Completing the square for a quadratic-plus-cubic potential on the line

(a) A particle on the line has H = −d²/dx² + V with V = |x|³/4 − x²/2 (ħ²/2m = 1). E₀ is its lowest energy among odd states. Bound E₀ from below by factorizing H, and from above by a trial state.
(b) As in (a), with V = |x|³ − x²/2.
(c) As in (a), with V = 2|x|³ − x²/2.

Bounds are rounded outwards (lower ones down, upper ones up). Gaps, and the percentages by which bounds miss, come from the rounded numbers as printed.

(a) Writing ψ = xf(|x|) makes f a radial function in 3 dimensions, with ∇²f = f″ + 2f′/x and weight x². Below, x stands for |x|.

For real W(x), integrating ‖f′ + Wf‖² by parts gives H = A†A + U, with A = d/dx + W and U = V + div W − W², where div W = W′ + 2W/x (it is enough to treat f that vanish near x = 0). As A†A ≥ 0, E₀ ≥ inf U, and a number lies under U if the difference can be written with no negative term.

With W = ax, U = x³/4 − (a² + 1/2)x² + 3a, and inf U is largest near a = 0.439. For W = x/2,
  div W = 3/2 and W² = x²/4
  U = x³/4 − 3x²/4 + 3/2
  U − 1/2 = x³/4 − 3x²/4 + 1 = (x − 2)²(x/4 + 1/4) ≥ 0
so E₀ ≥ 1/2 = 0.5.

With W = kx + b + a/x, U = x³/4 − (k² + 1/2)x² − 2bkx − 2ak − b² + 3k + (2b − 2ab)/x + (a − a²)/x², and inf U is largest near a = 0.299, b = −0.605 and k = 0.704. For W = 7x/10 − 11/20 + 1/(4x),
  div W = 21/10 − 11/(10x) + 1/(4x²) and W² = 49x²/100 − 77x/100 + 261/400 − 11/(40x) + 1/(16x²)
  U = x³/4 − 99x²/100 + 77x/100 + 579/400 − 33/(40x) + 3/(16x²)
  x²(U − 33/50) = x⁵/4 − 99x⁴/100 + 77x³/100 + 63x²/80 − 33x/40 + 3/16 = (x − 5/12)²[(x − 41/20)²(x/4 + 319/2496) + (2403/20800)(x − 211/108)²] + (1/128)(x − 3/2)² + 181x/414720 + 59/497664 ≥ 0
so E₀ ≥ 33/50 = 0.66.

Upper bound. The mean energy of any trial state is at least E₀. The state f = e^(−a²x²/2) has ⟨xⁿ⁺²⟩/⟨xⁿ⟩ = (n + 3)/(2a²) and ⟨x⟩ = 2/(√π·a), and kinetic energy 3a²/2. So ⟨H⟩ = 3a²/2 + 1/(√π·a³) − 3/(4a²), which has a minimum near a = 0.726, and a = 3/4 gives E₀ ≤ 27/32 + 64/(27√π) − 4/3 < 0.848.

So 0.660 ≤ E₀ ≤ 0.848, a gap of 17% of the height above the bottom of the well (1.11). Numerically (uncertified) E₀ ≈ 0.8123. On the same scale the lower bounds 0.500 and 0.660 miss it by 28% and 14%, and the upper by 3.2%. In the numerical state, and for the last W, ⟨A†A⟩ makes up 11% of E₀ − 33/50 and ⟨U − 33/50⟩ the other 89%.

(b) With W = ax, U = x³ − (a² + 1/2)x² + 3a, and inf U is largest near a = 1.11. For W = 6x/5,
  div W = 18/5 and W² = 36x²/25
  U = x³ − 97x²/50 + 18/5
  U − 5/2 = x³ − 97x²/50 + 11/10 = x(x − 5/4)² + (14/25)(x − 625/448)² + 723/71680 ≥ 0
so E₀ ≥ 5/2 = 2.5.

Upper bound. The state f = e^(−a²x²/2) has ⟨xⁿ⁺²⟩/⟨xⁿ⟩ = (n + 3)/(2a²) and ⟨x⟩ = 2/(√π·a), and kinetic energy 3a²/2. So ⟨H⟩ = 3a²/2 + 4/(√π·a³) − 3/(4a²), which has a minimum near a = 1.11, and a = 9/8 gives E₀ ≤ 243/128 + 2048/(729√π) − 16/27 < 2.891.

So 2.500 ≤ E₀ ≤ 2.891, a gap of 14% of the height above the bottom of the well (2.89). Numerically (uncertified) E₀ ≈ 2.8720. On the same scale the lower bound misses it by 13%, and the upper by 0.66%. In the numerical state, ⟨A†A⟩ makes up 4% of E₀ − 5/2 and ⟨U − 5/2⟩ the other 96%.

(c) With W = ax, U = 2x³ − (a² + 1/2)x² + 3a, and inf U is largest near a = 1.56. For W = 3x/2,
  div W = 9/2 and W² = 9x²/4
  U = 2x³ − 11x²/4 + 9/2
  U − 149/40 = 2x³ − 11x²/4 + 31/40 = (x − 11/12)²(2x + 11/12) + 41/8640 ≥ 0
so E₀ ≥ 149/40 = 3.725.

With W = kx + b + a/x, U = 2x³ − (k² + 1/2)x² − 2bkx − 2ak − b² + 3k + (2b − 2ab)/x + (a − a²)/x², and inf U is largest near a = 0.117, b = −0.430 and k = 1.93. For W = 11x/6 − 1/3 + 1/(12x),
  div W = 11/2 − 2/(3x) + 1/(12x²) and W² = 121x²/36 − 11x/9 + 5/12 − 1/(18x) + 1/(144x²)
  U = 2x³ − 139x²/36 + 11x/9 + 61/12 − 11/(18x) + 11/(144x²)
  x²(U − 35/9) = 2x⁵ − 139x⁴/36 + 11x³/9 + 43x²/36 − 11x/18 + 11/144 = (x − 1/4)²[(x − 1)²(2x + 271/252) + (4/63)(x − 23/16)²] + 5x/384 + 1/1024 ≥ 0
so E₀ ≥ 35/9 > 3.888.

Upper bound. The state f = e^(−a²x²/2) has ⟨xⁿ⁺²⟩/⟨xⁿ⟩ = (n + 3)/(2a²) and ⟨x⟩ = 2/(√π·a), and kinetic energy 3a²/2. So ⟨H⟩ = 3a²/2 + 8/(√π·a³) − 3/(4a²), which has a minimum near a = 1.31, and a = 4/3 gives E₀ ≤ 8/3 + 27/(8√π) − 27/64 < 4.149.

So 3.888 ≤ E₀ ≤ 4.149, a gap of 6.3% of the height above the bottom of the well (4.13). Numerically (uncertified) E₀ ≈ 4.1257. On the same scale the lower bounds 3.725 and 3.888 miss it by 9.7% and 5.8%, and the upper by 0.56%. In the numerical state, and for the last W, ⟨A†A⟩ makes up 8% of E₀ − 35/9 and ⟨U − 35/9⟩ the other 92%.